The mixture A₅B₄C in a three-dimensional trap, with Gaussian forces

Five bosons A of mass 2, four bosons B of mass 3 and one particle C of mass 1 move in ℝ³, each with p²/2m + ½mx² (ħ = ω = 1). A pair at distance r has V = 0 for AA, V = −0.2 exp(−r²) for AB, V = −0.8 exp(−r²) for AC, V = 0 for BB and V = −0.2 exp(−r²) for BC. E is the ground-state energy.

Bounds, including those on the pairs' levels, are rounded outwards (lower ones down, upper ones up). The gap and percentages come from the printed numbers.

The total mass is 10 + 12 + 1 = 23. Post's identity makes H − 3/2 a sum of pair terms ½wp² + ½kr² + V, with k = mm′/23 and w = (m + m′)²/(23mm′). Bazley's projection certifies their levels.
pair | number | k | w | √(wk) | first order | level ≥
AA | 10 | 4/23 | 4/23 | 0.1739 | 0.2609 + 0 | 0.2608
AB | 20 | 6/23 | 25/138 | 0.2174 | 0.3261 − 0.0806 | 0.2402
AC | 5 | 2/23 | 9/46 | 0.130435 | 0.1957 − 0.2024 | −0.1178
BB | 6 | 9/23 | 4/23 | 0.26087 | 0.3913 + 0 | 0.3913
BC | 4 | 3/23 | 16/69 | 0.1739 | 0.2609 − 0.0561 | 0.1990
So E ≥ 1.5 + 10 × 0.2608 + 20 × 0.2402 − 5 × 0.1178 + 6 × 0.3913 + 4 × 0.1990 = 11.4668.

The internal kinetic energy of A₅ and B₄ can be reshared, since any normalized mix of pᵢ − P/N, pⱼ − P′/N′ and two species' relative momentum is conjugate to r, with P and P′ their total momenta. A share s from N bosons of total mass M gives like pairs w = 4s/M, and n unlike pairs √w = Σ√(s(N − 1)²/Mn) + √((M + M′)²/23MM′n). A gives 0.317 (was 10/23) to AA, 0.529 (was 12/23) to AB and 0.154 (was 1/23) to AC; B gives 0.507 (was 10/23) to AB, 0.439 (was 12/23) to BB and 0.054 (was 1/23) to BC (0.39 s to optimize).
pair | w, rounded down | √(wk) | first order | level ≥
AA | 0.317 × 2/5 ≥ 0.12680 | 0.1484997 | 0.2227 + 0 | 0.2227
AB | [√(0.529 × 2/25) + √(0.507 × 3/80) + √(121/13800)]² ≥ 0.19118 | 0.2233 | 0.3350 − 0.0791 | 0.2508
AC | [√(0.154 × 8/25) + √(121/1150)]² ≥ 0.29851 | 0.1611 | 0.2417 − 0.1660 | −0.0080
BB | 0.439 × 1/3 ≥ 0.14633 | 0.23929 | 0.3589 + 0 | 0.3589
BC | [√(0.054 × 3/16) + √(169/1104)]² ≥ 0.24194 | 0.17764 | 0.2665 − 0.0551 | 0.2057
Now E ≥ 1.5 + 10 × 0.2227 + 20 × 0.2508 − 5 × 0.0080 + 6 × 0.3589 + 4 × 0.2057 = 11.6792.

From above take exp(−½Σar²), with a = 0.18 for AA, 0.31 for AB, 0.19 for AC, 0.39 for BB and 0.16 for BC. A pair has ⟨r²⟩ = (3/2)R and ⟨exp(−r²)⟩ = (1 + R)^(−3/2), where R is its resistance in a network of conductances a. Modes within A have stiffness 5 × 0.18 + 4 × 0.31 + 1 × 0.19 = 2.33 and within B have stiffness 5 × 0.31 + 4 × 0.39 + 1 × 0.16 = 3.27. Energies are rounded up.
pair | R | (3/4)a(1/m + 1/m′) | (3/4)kR | ⟨V⟩ | all such pairs
AA | 2/2.33 ≈ 0.8584 | 0.13500 | 0.11197 | 0 | 2.46970
AB | (4/5)/2.33 + (3/4)/3.27 + 1/6.582 ≈ 0.72463 | 0.19375 | 0.14178 | −0.08830 | 4.94460
AC | (4/5)/2.33 + 1/1.530 ≈ 0.9969 | 0.21375 | 0.06502 | −0.28350 | −0.02365
BB | 2/3.27 ≈ 0.6116 | 0.19500 | 0.17950 | 0 | 2.24700
BC | (3/4)/3.27 + 1/1.4638 ≈ 0.9125 | 0.16000 | 0.08927 | −0.07561 | 0.69464
With the centre of mass, E ≤ 11.8323.

So 11.6792 ≤ E ≤ 11.8323. The gap 0.1531 is 4.4% of the trial state's Σ|⟨V⟩| = 3.49, and resharing closed 58% of Post's. Gaussians of the unrounded widths overshoot the reshared levels by totals of 0.0006 for AA, 0.0111 for AB, 0.0705 for AC, 0.0002 for BB and 0.0273 for BC, leaving 0.0434 for the trial state's extra kinetic energy and rounding.

Changing only AB gives:
V for AB | A's share to AB | Post | reshared | upper
0.2 exp(−r²) | 0.364 | 14.686 | 14.976 | 15.144
−0.1 exp(−r²) | 0.49 | 12.350 | 12.554 | 12.702
−0.4 exp(−r²) | 0.596 | 9.554 | 9.838 | 10.015